H at 0.5 bohr from a dielectric: finding a lower bound with a short, complete proof

An electron is kept in z > 0 by a hard wall, and is at distance b from a nucleus B of charge 1, fixed on the z axis at z = 0.5. Its distance from B's mirror image A is a. The medium behind the wall gives each charge an image of −0.2 times that charge. E is the ground-state energy. In atomic units, without the constant Coulomb energy between A and B,
  H = −∇²/2 + V, with V = 1/(5a) − 1/b − 1/(20z).
A large variational calculation gives a computed E, which guides the searches but is not used in the proofs. The task is to prove a lower bound without a basis set, and to find an upper bound.

The configurations are 0 ≤ a − b ≤ 1 ≤ a + b. Let c = (a² + b² − 1)/(2ab), the cosine of the angle between the directions to A and B. Also z = (a² − b²)/2. The lowest state is unique and has no nodes, so it is a function of a and b. With Δ = ∇²,
  |∇a|² = 1, |∇b|² = 1, ∇a·∇b = c, Δa = 2/a, Δb = 2/b.

The local energy of φ = exp(−S) is
  W = Hφ/φ = V + ΔS/2 − |∇S|²/2.
For any state ψ of this form, integration by parts gives ⟨ψ|H − W|ψ⟩ = ∫|∇ψ − ψ∇φ/φ|²/2 ≥ 0, so E ≥ inf W (Barta's inequality). Here S must be finite inside the region. It may have cusps, but no kink across a surface, which would add a delta function to W. To be checked by hand, the proof must be short, so allow at most 40 terms in the numerator of W minus a constant, as one fraction in a and b. Limits are for ε → 0⁺. Proved bounds are rounded outwards, the window comes from the printed bounds, and its percentage is rounded up.

A beam search adds simple terms to S one at a time, within that limit, with constants sized from the variational calculation. At each step it keeps up to three forms of S, judged by their gap to the computed E and the length of the numerator, and in all it tries about 45. The steps below retrace the start of the winning form, and show in hindsight that all but the last fall short of the final bound. Each new term is compared with others that are picked afterwards, from those that do clearly worse, or from the best few of those that are too long for the search.

Start with S = αb + βa + γ ln(a² − b²), for which
  W = (5β + 1)/(5a) + (α − 1)/b − 1/(20z) − 2γa²/(a² − b²)² − 2γb²/(a² − b²)² + 4γabc/(a² − b²)² − (β + 2γa/(a² − b²))²/2 − (α − 2γb/(a² − b²))²/2 − c(α − 2γb/(a² − b²))(β + 2γa/(a² − b²)).
Here inf W is at best −0.424 (computed).

Some candidates for a term δf, with all the coefficients optimized (computed):
  f | terms in the numerator | best δ | inf W
  1/(a + b) | 42 | −0.99 | −0.202
  ln(a + b) | 25 | 0.57 | −0.166
  ln(1.5 − a + b) | 40 | −0.18 | −0.363
  ab/(a + b) | 33 | −0.43 | −0.386
  b/a | 33 | 0.47 | −0.186
The winning form has f = ln(a + b), for which Δf = 2/(a(a + b)) + 2/(b(a + b)) − 2(1 + c)/(a + b)², so that S = αb + βa + γ ln(a² − b²) + δ ln(a + b).
The winning form has two more terms, ln(a) and 1/a, which raise inf W to about −0.157 (computed). But no short proof is found beyond this step, so stop here.
This step's optimum has α ≈ 0.433, β ≈ 0.0628, γ ≈ −0.880 and δ ≈ 0.567. To leave room to round the coefficients, aim for E ≥ −0.168. No short proof of that is found, so settle for E ≥ −0.17. The best bound proved along the way is E ≥ −0.162, with S = 13b/30 + a/10 − 13 ln(a² − b²)/15 + 17 ln(a + b)/30 − 2 ln(a)/15, but its proof is not short enough to check by hand.

Round the coefficients to fractions one at a time, optimizing the rest again. Repeat with larger denominators, and keep the shortest proof found. With S = 11b/25 + a/25 − 22 ln(a² − b²)/25 + 14 ln(a + b)/25,
  ∂S/∂a = 1/25 + 14/(25(a + b)) − 44a/(25(a² − b²)) = −(30a + 14b − a² + b²)/(25(a² − b²))
  ∂S/∂b = 11/25 + 14/(25(a + b)) + 44b/(25(a² − b²)) = (14a + 30b + 11a² − 11b²)/(25(a² − b²))
  ΔS = 2/(25a) + 22/(25b) + 28/(25a(a + b)) + 28/(25b(a + b)) − 28(1 + c)/(25(a + b)²) + 88a²/(25(a² − b²)²) + 88b²/(25(a² − b²)²) − 176abc/(25(a² − b²)²)
Multiply W + 0.17 by D = 2500ab(a² − b²)², which is positive, one part at a time:
  D(V + 0.17) = −250a³b + 250ab³ − 2500a⁵ + 500a⁴b + 5000a³b² − 1000a²b³ − 2500ab⁴ + 500b⁵ + 425a⁵b − 850a³b³ + 425ab⁵
  DΔS/2 = 700a² + 3000ab + 700b² + 700a⁴ − 1400a²b² + 700b⁴ + 1100a⁵ + 100a⁴b − 2200a³b² − 200a²b³ + 1100ab⁴ + 100b⁵
  D|∇S|²/2 = 2ab(30a + 14b − a² + b²)² − 2(14a + 30b + 11a² − 11b²)(30a + 14b − a² + b²)(−1 + a² + b²) + 2ab(14a + 30b + 11a² − 11b²)²
    = 840a² + 2192ab + 840b² + 632a³ + 248a²b − 632ab² − 248b³ − 862a⁴ + 1724a²b² − 862b⁴ − 632a⁵ + 248a⁴b + 1264a³b² − 496a²b³ − 632ab⁴ + 248b⁵ + 22a⁶ + 244a⁵b − 22a⁴b² − 488a³b³ − 22a²b⁴ + 244ab⁵ + 22b⁶
  N = D(W + 0.17) = −140a² + 808ab − 140b² − 632a³ − 248a²b + 632ab² + 248b³ + 1562a⁴ − 250a³b − 3124a²b² + 250ab³ + 1562b⁴ − 768a⁵ + 352a⁴b + 1536a³b² − 704a²b³ − 768ab⁴ + 352b⁵ − 22a⁶ + 181a⁵b + 22a⁴b² − 362a³b³ + 22a²b⁴ + 181ab⁵ − 22b⁶
Put a = 1/2 + v/2 + w and b = 1/2 − v/2 + w, with 0 ≤ v ≤ 1 and w ≥ 0. Then
  4N = 528 − 2010v + 2112w + 3697v² − 8540vw + 2112w² − 1990v³ + 19560v²w − 10040vw² − 225v⁴ − 8460v³w + 18296v²w² − 2000vw³ − 900v⁴w − 8960v³w² − 2272v²w³ − 900v⁴w² + 2192v²w⁴
    = 100w(1 − 3v)²(1 − v)(10 + 12w + vw) + 110v²w(2 − w)²(7 + 9w) + w(153 + 200w)(5 − 6vw)²/6 + (1 − v²)(74 + 2145v² + 10v³ + 1080v³w + 300v³w²)/3 + (1 − v)⁴(1510 + 10v + 1422w + 1035vw + 225w² + 270vw²)/3 + w/2 + 11vw + 11w²/3 + 16v²w + 6v³w + 26v²w² + 6v⁴w + 15v⁵w + 285v⁴w² + 2v²w⁴ + 10v⁵w²
In the final forms, every term is a product of squares and of factors that are nonnegative in the allowed ranges, so W ≥ −0.17 everywhere, and E ≥ −0.17.

For an upper bound, try ψ = P exp(−S), with S = α(a + b) and P equal to (a² − b²) times a polynomial. With the parameters optimized (computed), a constant polynomial gives −0.1432.
For one more term in it, 13 candidates are tried. The best, and a few of those that do clearly worse, would give:
  b⁴: −0.1441
  a: −0.1432
  a³: −0.1458
Keep a³.

Take S = (a + b)/2 and P = (62 + a³)(a² − b²). By the variational principle E ≤ ⟨WP² + |∇P|²/2⟩/⟨P²⟩, where ⟨X⟩ is the mean of X with weight exp(−2S). Here
  W = V + ΔS/2 − |∇S|²/2 = 7/(10a) − 1/(2b) − 1/(20z) − 1/4 − c/4
  P² = 3844a⁴ − 7688a²b² + 3844b⁴ + 124a⁷ − 248a⁵b² + 124a³b⁴ + a¹⁰ − 2a⁸b² + a⁶b⁴
  |∇P|²/2 = 7688a² + 7688b² − 15376abc + 620a⁵ − 124a³b² − 868a⁴bc + 372a²b³c + 25a⁸/2 − 13a⁶b² + 9a⁴b⁴/2 − 10a⁷bc + 6a⁵b³c
Put a = 0.5(λ + μ) and b = 0.5(λ − μ). The volume element is proportional to λ² − μ², with μ from 0 to 1 and λ from 1 to ∞. Every integrand is then a polynomial times exp(−kλ), and the integrals Aₙ of λⁿ exp(−kλ) obey Aₙ = A₀ + nAₙ₋₁/k.
With the exact means, ⟨P²⟩ ≈ 54498 and ⟨WP² + |∇P|²/2⟩ ≈ −7931.4, which proves E ≤ −0.1455.

Together, −0.17 ≤ E ≤ −0.1455, a window of 0.0245. The continuum starts at −0.00125, so the state is bound, and the window is at most 17% of its binding energy.